A lower bound worked in full for NSN⁻ with N1–S–N2 at 90°, (5e, 4o)

The model geometry is C2v, with these bond lengths in Å: each N–S 1.52. Angle: N1–S–N2 139°. From there the angle N1–S–N2 is set to 90°. H is the Coulomb Hamiltonian of 5 electrons in the 4 natural orbitals of a ²A₂ CASSCF/def2-SVP solution, with 13 inner orbitals (7 a₁, 1 b₁, 5 b₂) kept full.

Orbitals (C2v labels; main atomic weights):
1 (a₁): σ*(N–S); N 2s 31%, S 3p 31%, S 3s 30%
2 (b₁): π(N–S); S 3p 66%, N 2p 34%
3 (a₂): nonbonding π; N 2p 96%
4 (b₁): π*(N–S); N 2p 64%, S 3p 34%

With E_pq = Σ_σ a†_pσ a_qσ, and leaving out the constant energy of the nuclei and inner orbitals, H = Σ h_pq E_pq + ½ Σ (pq|rs)(E_pq E_rs − δ_qr E_ps). The integrals below, rounded to whole millihartrees (mEh), define this finite model, whose lower bounds say nothing about the continuum. Those not related to them by permutation symmetry are zero.
h₁₁ = −1862, h₂₂ = −1684, h₃₃ = −1354, h₄₄ = −1309, h₂₄ = 76
(11|11) = 406, (22|22) = 409, (33|33) = 436, (44|44) = 394, (11|22) = 361, (11|33) = 329, (11|44) = 368, (22|33) = 358, (22|44) = 381, (33|44) = 387
(12|12) = 30, (13|13) = 24, (14|14) = 54, (23|23) = 84, (24|24) = 84, (34|34) = 128
(11|24) = −34, (12|14) = −17, (22|24) = −30, (23|34) = 97, (24|33) = 69, (24|44) = 4

Enclose its lowest doublet energy E by a trial state and a certificate short enough to check.

Energy bounds are rounded outwards (lower ones down, upper ones up), and floors on eigenvalues and the certificate's constant are rounded down. Gaps come from the printed energies.

The determinant Φ with occupations |2210⟩ has E₀ = 2h₁₁ + 2h₂₂ + h₃₃ + (11|11) + (22|22) + 4(11|22) + 2(11|33) + 2(22|33) − 2(12|12) − (13|13) − (23|23) = −4981. These orthogonal functions have its spin:
E₄₃E₃₂Φ, with squared norm 2 and coupling to Φ h₂₄ + 2(11|24) − (12|14) + (22|24) + (23|34) + (24|33) = 161
E₄₂²Φ/2, with coupling to Φ (24|24) = 84, lies −2h₂₂ + 2h₄₄ − (22|22) + (44|44) − 4(11|22) + 4(11|44) − 2(22|33) + 2(33|44) + 2(12|12) − 2(14|14) + (23|23) − (34|34) = 729 above it
E₄₁²Φ/2, with coupling to Φ (14|14) = 54
On Φ and these, H − E₀ has the lower triangle [0; 161, 988; 84, −96, 729; 54, 17, 30, 1078]. The coefficients 1, −0.16, −0.13, −0.04 give E ≤ −4981 − 41.8063/1.0697 ≤ −5020.08. Full CI, which is numerically exact, gives E ≤ −5026.984, so the correlation energy E₀ − E is 45.984 mEh.

On 5 electrons, H is a sum over pairs of K = (h + h′)/4 + v, where h and h′ act on the pair's two electrons and v is their repulsion. A doublet has on average 4 singlet and 6 triplet pairs. Each costs at least K's lowest eigenvalue for its spin (the D condition). The normalized pair 11 has 2×(−1862)/4 + 406 = −525.0, and 12 has (−1862 − 1684)/4 + 361 ± 30. Here are K's blocks, as rounded lower triangles, each with a floor on its eigenvalues that was proved by exact elimination.
Singlet 11, 22, 24, 33, 44: [−525.0; 30.0, −433.0; −24.0, −15.6, −283.3; 24.0, 84.0, 137.2, −241.0; 54.0, 84.0, 32.5, 128.0, −260.5] ≥ −540.8
Singlet 12, 14: [−495.5; −32.0, −370.8] ≥ −503.3
Singlet 13: −451.0
Singlet 23, 34: [−317.5; 185.0, −150.8] ≥ −437.1
Triplet 12, 14: [−555.5; 2.0, −478.8] ≥ −555.6
Triplet 13: −499.0
Triplet 23, 34: [−485.5; 9.0, −406.8] ≥ −486.6
Triplet 24: at least −451.3
So E ≥ −4×540.8 − 6×555.6 = −5496.8, a gap of 1022% of the correlation energy.

Holes give the Q condition. The full shell has the Fock elements F₁₁ = −1862 + 406 + 2×361 − 30 + 2×329 − 24 + 2×368 − 54 = 552, F₂₂ = −1684 + 409 + 2×361 − 30 + 2×358 − 84 + 2×381 − 84 = 727, F₃₃ = −1354 + 436 + 2×329 − 24 + 2×358 − 84 + 2×387 − 128 = 994, F₄₄ = −1309 + 394 + 2×368 − 54 + 2×381 − 84 + 2×387 − 128 = 1091 and F₂₄ = 40, and the energy tr(h + F) = −2845. Its 3 holes have −F for h and the same repulsion, and form 1.5 singlet and 1.5 triplet pairs.
Singlet 11, 22, 24, 33, 44: [−146.0; 30.0, −318.0; −24.0, −70.7, −444.0; 24.0, 84.0, 137.2, −558.0; 54.0, 84.0, −22.6, 128.0, −697.0] ≥ −799.1
Singlet 12, 14: [−248.5; −71.0, −399.5] ≥ −427.7
Singlet 13: −420.0
Singlet 23, 34: [−418.5; 146.0, −527.5] ≥ −628.9
Triplet 12, 14: [−308.5; −37.0, −507.5] ≥ −514.2
Triplet 13: −468.0
Triplet 23, 34: [−586.5; 48.0, −783.5] ≥ −794.6
Triplet 24: −612.0
So E ≥ −2845 − 1.5×799.1 − 1.5×794.6 ≥ −5235.6, a gap of 454%.

Subtracting squares first does better. Let γ_pq = ⟨E_pq⟩ and Γ_pq,rs = Σ_στ ⟨a†_pσ a†_qτ a_sτ a_rσ⟩ = Γ_qp,sr = Γ_rs,pq in a real state, so that ⟨H⟩ = Σ h_pq γ_pq + ½ Σ (pr|qs) Γ_pq,rs. ‖B‖² is ⟨B†B⟩ summed over any spin components, P†_pq = a†_p↑a†_q↓ + a†_q↑a†_p↓ (one term if p = q), and T†_pq creates a normalized triplet pair.
s₁ = ‖P†₁₄ − 0.62P†₁₂‖² = 2.7688 − 1.3844γ₁₁ − 0.3844γ₂₂ − γ₄₄ + 1.24γ₂₄ + 0.3844Γ₁₂,₁₂ + 0.3844Γ₁₂,₂₁ + Γ₁₄,₁₄ + Γ₁₄,₄₁ − 1.24Γ₁₂,₁₄ − 1.24Γ₁₂,₄₁
s₂ = ‖P†₁₃‖² = 2 − γ₁₁ − γ₃₃ + Γ₁₃,₁₃ + Γ₁₃,₃₁
s₃ = ‖P†₂₂ + 0.29P†₁₁ + 0.2P†₄₄‖² = 1.1241 − 0.0841γ₁₁ − γ₂₂ − 0.04γ₄₄ + 0.04205Γ₁₁,₁₁ + 0.5Γ₂₂,₂₂ + 0.02Γ₄₄,₄₄ + 0.29Γ₁₁,₂₂ + 0.058Γ₁₁,₄₄ + 0.2Γ₂₂,₄₄
s₄ = ‖P†₂₂ − 0.94P†₂₄ + 0.17P†₄₄‖² = 2.7961 − 1.8836γ₂₂ − 0.9125γ₄₄ + 2.1996γ₂₄ + 0.5Γ₂₂,₂₂ + 0.8836Γ₂₄,₂₄ + 0.8836Γ₂₄,₄₂ + 0.01445Γ₄₄,₄₄ − 1.88Γ₂₂,₂₄ + 0.17Γ₂₂,₄₄ − 0.3196Γ₂₄,₄₄
s₅ = ‖P†₁₂ + 0.62P†₁₄‖² = 2.7688 − 1.3844γ₁₁ − γ₂₂ − 0.3844γ₄₄ − 1.24γ₂₄ + Γ₁₂,₁₂ + Γ₁₂,₂₁ + 0.3844Γ₁₄,₁₄ + 0.3844Γ₁₄,₄₁ + 1.24Γ₁₂,₁₄ + 1.24Γ₁₂,₄₁
s₆ = ‖P†₁₁ + 0.07P†₄₄ + 0.04P†₃₃‖² = 1.0065 − γ₁₁ − 0.0016γ₃₃ − 0.0049γ₄₄ + 0.5Γ₁₁,₁₁ + 0.0008Γ₃₃,₃₃ + 0.00245Γ₄₄,₄₄ + 0.04Γ₁₁,₃₃ + 0.07Γ₁₁,₄₄ + 0.0028Γ₃₃,₄₄
s₇ = ‖E₂₃ + 0.8E₃₄ + 0.3E₄₃ + 0.27E₃₂‖² = 0.0729γ₂₂ + 1.09γ₃₃ + 0.64γ₄₄ + 0.432γ₂₄ + 1.0729Γ₂₃,₃₂ + 0.73Γ₃₄,₄₃ + 0.54Γ₂₂,₃₃ + 1.032Γ₂₃,₃₄ + 1.762Γ₂₄,₃₃ + 0.48Γ₃₃,₄₄
s₈ = ‖T†₁₄ − 0.69T†₁₂‖² = 4.4283 − 2.21415γ₁₁ − 0.71415γ₂₂ − 1.5γ₄₄ + 2.07γ₂₄ + 0.23805Γ₁₂,₁₂ − 0.23805Γ₁₂,₂₁ + 0.5Γ₁₄,₁₄ − 0.5Γ₁₄,₄₁ − 0.69Γ₁₂,₁₄ + 0.69Γ₁₂,₄₁
s₉ = ‖T†₁₂ + 0.69T†₁₄‖² = 4.4283 − 2.21415γ₁₁ − 1.5γ₂₂ − 0.71415γ₄₄ − 2.07γ₂₄ + 0.5Γ₁₂,₁₂ − 0.5Γ₁₂,₂₁ + 0.23805Γ₁₄,₁₄ − 0.23805Γ₁₄,₄₁ + 0.69Γ₁₂,₁₄ − 0.69Γ₁₂,₄₁
s₁₀ = ‖P†₂₄ + 0.91P†₂₂ + 0.18P†₄₄‖² = 2.8605 − 1.8281γ₂₂ − 1.0324γ₄₄ − 2.18γ₂₄ + 0.41405Γ₂₂,₂₂ + Γ₂₄,₂₄ + Γ₂₄,₄₂ + 0.0162Γ₄₄,₄₄ + 1.82Γ₂₂,₂₄ + 0.1638Γ₂₂,₄₄ + 0.36Γ₂₄,₄₄

In ⟨H⟩ − 153.8s₁ − 90.9s₂ − 90s₃ − 79s₄ − 80s₅ − 391s₆ − 132s₇ − 113.5s₈ − 30.5s₉ − 9s₁₀, these coefficients change:
constant: −2.7688×153.8 − 2×90.9 − 1.1241×90 − 2.7961×79 − 2.7688×80 − 1.0065×391 − 4.4283×113.5 − 4.4283×30.5 − 2.8605×9 ≥ −2208.17
γ₁₁: −1862 + 1.3844×153.8 + 90.9 + 0.0841×90 + 1.3844×80 + 391 + 2.21415×113.5 + 2.21415×30.5 ≈ −730.02
γ₂₂: −1684 + 0.3844×153.8 + 90 + 1.8836×79 + 80 − 0.0729×132 + 0.71415×113.5 + 1.5×30.5 + 1.8281×9 ≈ −1172.44
γ₃₃: −1354 + 90.9 + 0.0016×391 − 1.09×132 ≈ −1406.35
γ₄₄: −1309 + 153.8 + 0.04×90 + 0.9125×79 + 0.3844×80 + 0.0049×391 − 0.64×132 + 1.5×113.5 + 0.71415×30.5 + 1.0324×9 ≈ −930
γ₂₄: 152 − 1.24×153.8 − 2.1996×79 + 1.24×80 − 0.432×132 − 2.07×113.5 + 2.07×30.5 + 2.18×9 ≈ −322.49
Γ₁₁,₁₁: 203 − 0.04205×90 − 0.5×391 ≈ 3.72
Γ₁₂,₁₂: 361 − 0.3844×153.8 − 80 − 0.23805×113.5 − 0.5×30.5 ≈ 179.61
Γ₁₂,₂₁: 30 − 0.3844×153.8 − 80 + 0.23805×113.5 + 0.5×30.5 ≈ −66.85
Γ₁₃,₁₃: 329 − 90.9 = 238.1
Γ₁₃,₃₁: 24 − 90.9 = −66.9
Γ₁₄,₁₄: 368 − 153.8 − 0.3844×80 − 0.5×113.5 − 0.23805×30.5 ≈ 119.44
Γ₁₄,₄₁: 54 − 153.8 − 0.3844×80 + 0.5×113.5 + 0.23805×30.5 ≈ −66.54
Γ₂₂,₂₂: 204.5 − 0.5×90 − 0.5×79 − 0.41405×9 ≈ 116.27
Γ₂₃,₃₂: 84 − 1.0729×132 ≈ −57.62
Γ₂₄,₂₄: 381 − 0.8836×79 − 9 ≈ 302.2
Γ₂₄,₄₂: 84 − 0.8836×79 − 9 ≈ 5.2
Γ₃₃,₃₃: 218 − 0.0008×391 ≈ 217.69
Γ₃₄,₄₃: 128 − 0.73×132 = 31.64
Γ₄₄,₄₄: 197 − 0.02×90 − 0.01445×79 − 0.00245×391 − 0.0162×9 ≈ 192.95
Γ₁₁,₂₂: 30 − 0.29×90 = 3.9
Γ₁₁,₃₃: 24 − 0.04×391 = 8.36
Γ₁₁,₄₄: 54 − 0.058×90 − 0.07×391 = 21.41
Γ₁₂,₁₄: −68 + 1.24×153.8 − 1.24×80 + 0.69×113.5 − 0.69×30.5 ≈ 80.78
Γ₁₂,₄₁: −34 + 1.24×153.8 − 1.24×80 − 0.69×113.5 + 0.69×30.5 ≈ 0.24
Γ₂₂,₂₄: −60 + 1.88×79 − 1.82×9 = 72.14
Γ₂₂,₃₃: 84 − 0.54×132 = 12.72
Γ₂₂,₄₄: 84 − 0.2×90 − 0.17×79 − 0.1638×9 ≈ 51.1
Γ₂₃,₃₄: 194 − 1.032×132 ≈ 57.78
Γ₂₄,₃₃: 194 − 1.762×132 ≈ −38.58
Γ₂₄,₄₄: 8 + 0.3196×79 − 0.36×9 ≈ 30.01
Γ₃₃,₄₄: 128 − 0.0028×391 − 0.48×132 ≈ 63.55
Sharing each, unrounded, among its equal moments gives new integrals, and a new K.
Singlet 11, 22, 24, 33, 44: [−357.58; 3.90, −353.67; −24.04, −6.00, −218.22; 8.36, 12.72, −27.28, −267.80; 21.41, 51.10, −35.79, 63.55, −79.09] ≥ −362.92
Singlet 12, 14: [−362.86; 0.20, −362.11] ≥ −362.91
Singlet 13: at least −362.90
Singlet 23, 34: [−344.32; 57.58, −165.45] ≥ −361.26
Triplet 12, 14: [−229.15; −0.04, −229.03] ≥ −229.17
Triplet 13: at least −229.10
Triplet 23, 34: [−229.08; 0.20, −228.73] ≥ −229.18
Triplet 24: at least −228.62
So E ≥ −2208.17 − 4×362.92 − 6×229.18 = −5034.93, a gap of 17%, and with the short trial state −5034.93 ≤ E ≤ −5020.08.

What each square buys, with the weights optimized afresh each time:
square | E ≥ with those up to it | E ≥ with all but it
s₁ | −5386 | −5278
s₂ | −5349 | −5116.5
s₃ | −5330 | −5099.6
s₄ | −5304 | −5176.5
s₅ | −5278 | −5217.6
s₆ | −5224.3 | −5235
s₇ | −5171.3 | −5210.0
s₈ | −5075.3 | −5166.7
s₉ | −5043.5 | −5075.3
s₁₀ | −5034.0 | −5043.5

A semidefinite program over all squares of aa, a†a† and a†a (DQG) certifies −5028.676 (a gap of 3.7%, in 0.03 s). Adding T1 and T2′, the sums of two squares of cubic operators whose three-electron terms cancel, gives −5026.985 (exact but for rounding).